A correlation in the hard-core lattice gas on a three-dimensional net with coordination 4 and 5

The infinite net has sites A, B, C and D in each cell (x,y,z). The bonds are A–A(0,0,1), A–B, A–C, A–D(0,−1,0), B–B(0,0,1), B–C(−1,0,0), C–C(0,0,1), C–D, D–D(0,0,1) and their translates, where a bare letter means cell 0. Each site holds n = 0 or 1 particles. The Boltzmann weight has a factor (1 − nᵢnⱼ) for each bond and (1/3)^nᵢ for each site. Bound ⟨nᵢnⱼ⟩ on sites A and B(0,0,−1), averaged over the lattice's symmetries, in any periodic Gibbs state.

Bounds are rounded outwards (lower ones down, upper ones up), and the gaps between them come from the printed numbers.

Averaging over lattice symmetries keeps a state Gibbs. In a Gibbs state any finite set of free sites has Boltzmann probabilities given its boundary (the Dobrushin–Lanford–Ruelle equations), but the boundary's distribution is unknown. So any quantity's average lies between its least and greatest conditional mean, and terms that average to zero by symmetry may be added to it first. The tables give these conditional means, with one boundary state for each distinct row of means, and in each ⟨X⟩ is the wanted average. Boundary states that break an exclusion, or leave the free sites no allowed state, cannot occur and are left out.

Let site 0 = A be free, with the boundary 1 = A(0,0,1), 2 = A(0,0,−1), 3 = B, 4 = C, 5 = D(0,−1,0). Take X = (n₁n₃ + n₁n₅ + n₂n₃ + n₂n₅)/4, Y = n₀ and V = (n₁ + n₂)/2. By symmetry ⟨Y⟩ = ⟨V⟩.
boundary | odds 0:1 | X | Y | V | X + (4/5)(Y − V)
00000 | 3:1 | 0 | 1/4 | 0 | 1/5
00001 | 1:0 | 0 | 0 | 0 | 0
01000 | 1:0 | 0 | 0 | 1/2 | −0.400
01001 | 1:0 | 1/4 | 0 | 1/2 | −0.150
01101 | 1:0 | 1/2 | 0 | 1/2 | 0.100
11000 | 1:0 | 0 | 0 | 1 | −0.800
11001 | 1:0 | 1/2 | 0 | 1 | −0.300
11101 | 1:0 | 1 | 0 | 1 | 1/5
X is least at 00000, 00001 and two other rows, so ⟨X⟩ ≥ 0. X + (4/5)(Y − V) is greatest at 00000 and 11101, so ⟨X⟩ ≤ 1/5.

Let sites 0 = A and 1 = B be free, with the boundary 2 = A(0,0,1), 3 = A(0,0,−1), 4 = C, 5 = D(0,−1,0), 6 = B(0,0,1), 7 = B(0,0,−1), 8 = C(−1,0,0). Take X = (n₀n₆ + n₀n₇)/2, Y = n₁ and V = (n₆ + n₇)/2. By symmetry ⟨Y⟩ = ⟨V⟩.
boundary | odds 00:01:10 | X | Y | V | X + (1/5)(Y − V)
0000000 | 3:1:1 | 0 | 1/5 | 0 | 0.040
0000001 | 3:0:1 | 0 | 0 | 0 | 0
0000010 | 3:0:1 | 1/8 | 0 | 1/2 | 0.025
0000110 | 3:0:1 | 1/4 | 0 | 1 | 1/20
0001000 | 3:1:0 | 0 | 1/4 | 0 | 1/20
0001010 | 1:0:0 | 0 | 0 | 1/2 | −0.100
0001110 | 1:0:0 | 0 | 0 | 1 | −0.200
X is least at 0000000, 0000001 and three other rows, so ⟨X⟩ ≥ 0. X + (1/5)(Y − V) is greatest at 0000110 and 0001000, so ⟨X⟩ ≤ 1/20.

Using every such identity gives a linear program for the boundary states' probabilities. Each row below adds one set of free sites, which replaces any that it contains. Gaps are relative to |⟨nᵢnⱼ⟩|, which is 0.0254 at the last row's midpoint.
region added | unknowns | ⟨nᵢnⱼ⟩ ≥ | ⟨nᵢnⱼ⟩ ≤ | gap | time
each single site | 27 | 0.000 | 0.200 | 787% | 0.03 s
B, B(0,0,1) | 32 | 0.000 | 0.046 | 181% | 0.03 s
A, B | 62 | 0.000 | 0.038 | 150% | 0.04 s
A, C | 96 | 0.000 | 0.038 | 150% | 0.06 s
B(0,0,−1), A, B | 178 | 0.018 | 0.038 | 79% | 0.09 s
B, B(0,0,1), B(0,0,2) | 215 | 0.019 | 0.038 | 75% | 0.1 s
B(0,0,−1), A, B, B(0,0,1) | 218 | 0.020 | 0.038 | 71% | 0.09 s
B(0,0,−1), C(−1,0,0), A, B, B(0,0,1) | 346 | 0.020 | 0.038 | 71% | 0.1 s
A, B, D(0,−1,1), A(0,0,1), B(0,0,1), A(0,0,2) | 1,786 | 0.0223 | 0.0287 | 25% | 21 s
A, B, D(0,−1,1), A(0,0,1), B(0,0,1), A(0,0,2), B(0,0,2) | 1,300 | 0.0224 | 0.0284 | 24% | 4 s

In row 7, the range is [0.000, 0.063] from one region and its own symmetries alone, [0.016, 0.038] with identities between single sites and [0.020, 0.038] with those between pairs. The largest shifts, in total variation, that each neighbour alone can cause in a site's distribution sum to as much as 5×1/4 = 1.25, so Dobrushin's criterion does not apply. With the weight (1/3)^(nᵢ) changed to w^(nᵢ), row 7 gives [0.006, 0.009] at w = 1/8, [0.012, 0.019] at w = 1/5, [0.028, 0.062] at w = 1/2 and [0.034, 0.086] at w = 2/3.